Gap of an Ising-like XXZ ferromagnet on the stack of honeycomb layers

Spins ½ sit on the stack of honeycomb layers (each site has 3 in-plane bonds and 2 interlayer bonds). H sums a term h over the bonds: P + (2/3)Q on in-plane bonds and P + Q on interlayer bonds, where P projects on |↑↑⟩ − |↓↓⟩ and Q on the singlet. Bound the least nonzero level Δ in the limit of large tori.

All bounds are rounded outwards (lower ones down, upper ones up). The percentage width comes from the printed bounds.

In Pauli matrices, h = 5/12 − (5/12)XX′ + (1/12)YY′ + (1/12)ZZ′ on in-plane bonds and h = 1/2 − (1/2)XX′ on interlayer bonds. The two uniform products of |↑⟩ ± |↓⟩ have zero energy, and overlap by 0 per site.

Upper bounds. Call one ground state's spin 0 and the orthogonal spin 1. Then h on in-plane bonds gives 01 the energy 5/6, with amplitude 1/6 for 01 ↔ 10; h on interlayer bonds gives 01 the energy 1, with amplitude 0 for 01 ↔ 10. Waves of a few flips become orthogonal to both ground states on large tori. One flip spread evenly over all sites costs 3 × 1 + 2 × 1 = 5. The best one-flip Bloch wave found gives Δ ≤ 4.00001.

Lower bounds come from H² ≥ γH. In H², products of disjoint bonds are ≥ 0, and adjacent ones obey {h,h′} ≥ −c(h + h′), with c set by the worse parity sector of three spins:
in-plane then in-plane, on ↑↑↑, ↓↓↑, ↓↑↓, ↑↓↓: h + h′ = [[6,−3,0,−3], [−3,5,−2,0], [0,−2,4,−2], [−3,0,−2,5]]/6, {h,h′} = [[18,−15,12,−15], [−15,12,−10,13], [12,−10,8,−10], [−15,13,−10,12]]/36, c = 1/30
in-plane then interlayer, on ↑↑↑, ↓↓↑, ↓↑↓, ↑↓↓: h + h′ = [[6,−3,0,−3], [−3,6,−3,0], [0,−3,5,−2], [−3,0,−2,5]]/6, {h,h′} = [[6,−6,5,−5], [−6,6,−5,5], [5,−5,4,−4], [−5,5,−4,4]]/12, c = (−8 + √70)/18 ≤ 0.021
interlayer then interlayer, on ↑↑↑, ↓↓↑, ↓↑↓, ↑↓↓: h + h′ = [[2,−1,0,−1], [−1,2,−1,0], [0,−1,2,−1], [−1,0,−1,2]]/2, {h,h′} = [[1,−1,1,−1], [−1,1,−1,1], [1,−1,1,−1], [−1,1,−1,1]]/2, c = 0
Also (2/3)h ≤ h² ≤ h on in-plane bonds and h² = h on interlayer bonds. So the weakest bonds, the in-plane ones, are left with γ = 2/3 − 4 × 1/30 − 4 × 0.021, and Δ ≥ 337/750.

Knabe's argument squares the star of bonds at each site, which counts each adjacent pair once and each h² twice. The star of 5 has gap (8 − √31)/3 ≥ 0.81. Then each bond is left with γ = 0.81 + 0.81 − 1, and Δ ≥ 0.62.
The squares of bonds have gap (8 − √10)/3 ≥ 1.612. Square each instead, correct the count of h², and pay c for the adjacent pairs left over. Then the weakest bonds, the in-plane ones, are left with γ = 2 × 1.612 − 1 − 4 × 1/30, and Δ ≥ 784/375.

A semidefinite program instead splits H² − γH, sharing out its nearby products and each P and Q among clusters so that every cluster's operator is ≥ 0:
clusters added | shapes so far | unknown weights | Δ ≥ | seconds
three connected sites | 3 | 8 | 0.673 | 0.03
a site with its neighbours and all their mutual bonds | 4 | 15 | 0.795 | 0.06
loops of 4 and 6 sites | 6 | 27 | 3.49 | 0.1
all connected sets of 4 | 16 | 90 | 3.49 | 0.2
all connected sets of 5 | 46 | 449 | 3.99995 | 0.9

So 3.99995 ≤ Δ ≤ 4.00001, a width of 0.0015% of the upper bound.